A donor in a parabolic well and a perpendicular magnetic field

The confinement has ω_z = 4, and B = 3 lies along z. In effective atomic units and without spin, H = ½(p + A)² + 8z² − 1/r, with A = (−1.5y, 1.5x, 0). Enclose E, the lowest level with L_z = m = −3 and even parity under z → −z, in the 3D continuum.

Bounds, including intermediate ones, are rounded outwards (lower ones down, upper ones up), and each ε up to which W ≥ 0 is proved is rounded down. Gaps and percentages come from the printed numbers.

In this sector H = H₀ − 1/r with H₀ = ½p² + 1.125ρ² + 8z² − 4.5, where ρ² = x² + y². Its transverse frequency is 1.5. Its spectrum in the sector starts at E₀ = 4·1.5 + 0.5·4 − 4.5 = 3.5.

Dropping the harmonic terms leaves the Coulomb level n = 4, so E ≥ −1/32 − 4.5. By the diamagnetic inequality, 0.21(p + A)² − 1/r ≥ −0.5/0.42. The rest of H is at least 2.3931, so E ≥ 1.2026. The tangent 1.125ρ² ≥ 4.4237 − 4.34875/ρ² turns |m| = 3 into 0.55 and n into 1.55, so dropping the well in z, E ≥ −0.2845. Giving 0.043p² to the attraction puts its level n = 4 at −0.03125/0.086. Then H₀ − 0.043p² starts at 8·√0.914 − 4.5 ≥ 3.1482. Together, E ≥ 2.7848. From above, the trial function r³ e^(−λr) with nℓ = 4f has ⟨H⟩ = 0.5λ² − 0.25λ − 4.5 + 42.5/λ², and λ = 3.1 gives E ≤ 3.9525.

To prove E ≥ ε, show that H − ε has no negative eigenvalue. For a share t of the kinetic energy, write H − ε = [t(p² + λ²)/2 − 1/r] + W. The bracket is diagonal in the Sturmians, which are Coulomb functions with the common exponent λ and ⟨1/r⟩ = 1. Its entries are tλn − 1, with n = radial nodes + ℓ + 1, so only the first few are negative. If W ≥ 0, then W ≥ WP(PWP)⁻¹PW for any projector P (Aronszajn), and with P on a few Sturmians that leaves a finite matrix. For one function φ, with w = ⟨s, Wφ⟩ on each Sturmian s, the determinant changes sign, so that one negative eigenvalue is lifted, if ⟨φ, Wφ⟩ + Σw²/(tλn − 1) < 0. Sturmians left out of a table have w = 0.

Take t = 0.0668, λ = 3.5 and ε = 2.819. Then H₀ − 0.0334p² starts at 8·√0.9332 − 4.5 ≥ 3.22818. That is at least ε + tλ²/2 = 3.22815, so W ≥ 0. For the single Sturmian φ with nℓ = 4f,
  Wφ = [13.0648/r − 13.444 + 1.125ρ² + 8z²]φ.
The table has each operator's element between s and φ at λ = 1. By scaling, w is their sum with the weights −13.444/3.5 ≈ −3.8411, 1.125/3.5³ ≈ 0.026239 and 8/3.5³ ≈ 0.18659, plus 13.0648 for s = φ.
s (nℓ) | overlap | ρ² | z² | w | tλn − 1 | w²/(tλn − 1)
4f | 4 | 80 | 10 | 1.665 | −0.0648 | −42.78
5f | −√2 | −60√2 | −15√2/2 | 1.227 | 0.169 | 8.908
6f | 0 | 40 | 5 | 1.983 | 0.4028 | 9.762
6h | 0 | −8√5 | 8√5 | 2.868 | 0.4028 | 20.42
7f | 0 | −4√30/3 | −√30/6 | −0.3620 | 0.6366 | 0.2058
7h | 0 | 4√15/3 | −4√15/3 | −0.8280 | 0.6366 | 1.077
The last column and ⟨φ, Wφ⟩ = 1.665 add up to −0.74 < 0. That lifts the bracket's only negative entry, so E ≥ 2.819.

Now P takes all Sturmians with n ≤ N. The upper bound is Rayleigh–Ritz's in the same shells, with its own λ, and both are checked in interval arithmetic.
N | functions | λ | t | lower | upper | gap/binding | seconds, given λ
4 | 1 | 3.5 | 0.067 | 2.81 | 4.0 | 1.8 | 0.02
5 | 2 | 3 | 0.079 | 2.821 | 3.64 | 1.2 | 0.01
6 | 4 | 4 | 0.05556 | 2.830 | 3.05 | 0.33 | 0.01
8 | 9 | 4 | 0.05536 | 2.8325 | 2.867 | 0.052 | 0.01
10 | 16 | 5 | 0.04032 | 2.83306 | 2.8376 | 0.0068 | 0.02
13 | 30 | 6 | 0.03027 | 2.83312 | 2.83350 | 5.7e-4 | 0.02
17 | 56 | 6 | 0.03026 | 2.833205 | 2.8332668 | 9.3e-5 | 0.04
23 | 110 | 8 | 0.018 | 2.833263813 | 2.833263909 | 1.4e-7 | 0.04
The binding energy obeys 0.666736091 ≤ E₀ − E ≤ 0.666736187, and relative gaps use its lower end. The earlier lower bounds fall short of the best upper one by 1100% (free atom), 245% (diamagnetic inequality), 468% (tangent), 7.3% (shared kinetic energy) and 2.1% (one-function projection).

Keeping only the lowest angular momenta, at N = 17 and the same λ, with t searched afresh:
max ℓ | its weight in ψ at N = 23 (uncertified) | lower | upper
3 | 0.90972 | 2.810 | 3.52
5 | 0.08141 | 2.831 | 2.94
7 | 0.00806 | 2.8331 | 2.847
9 | 7.4e-4 | 2.83312 | 2.8349
11 | 6.5e-5 | 2.83312 | 2.83343

At N = 17 and λ = 6, a small t leaves more Sturmians with tλn < 1, and a large t makes W ≥ 0 fail sooner:
t | 1/(tλ) | W ≥ 0 is proved up to ε = | lower
0.003 | 55.6 | 3.4339 | none found
0.008 | 20.8 | 3.3239 | none found
0.02 | 8.33 | 3.0595 | 2.83299
0.03026 | 5.51 | 2.8333 | 2.833205
0.06 | 2.78 | 2.1762 | 2.176

The best Ritz function's moments (uncertified), with the first trial's in brackets, are ⟨1/r⟩ ≈ 0.676 (0.775), ⟨ρ²⟩ ≈ 2.53 (2.08) and ⟨z²⟩ ≈ 0.124 (0.260).

Other levels, bounded the same way:
sector | level | lower | upper | level − E ≥ | ≤
m = 0, even in z | 1 | 1.69378 | 1.69380 | −1.13949 | −1.13946
m = 0, odd in z | 1 | 6.25164 | 6.25174 | 3.41837 | 3.41848
m = −1, even in z | 1 | 2.46023 | 2.46033 | −0.37304 | −0.37293

Varying a factor on the confining frequencies:
factor | E₀ | binding at least | at most
0.3 | 2.1 | 0.63210 | 0.63217
0.7 | 2.9 | 0.65893 | 0.65894
1 | 3.5 | 0.66673 | 0.66674
1.4 | 4.3 | 0.67249 | 0.67251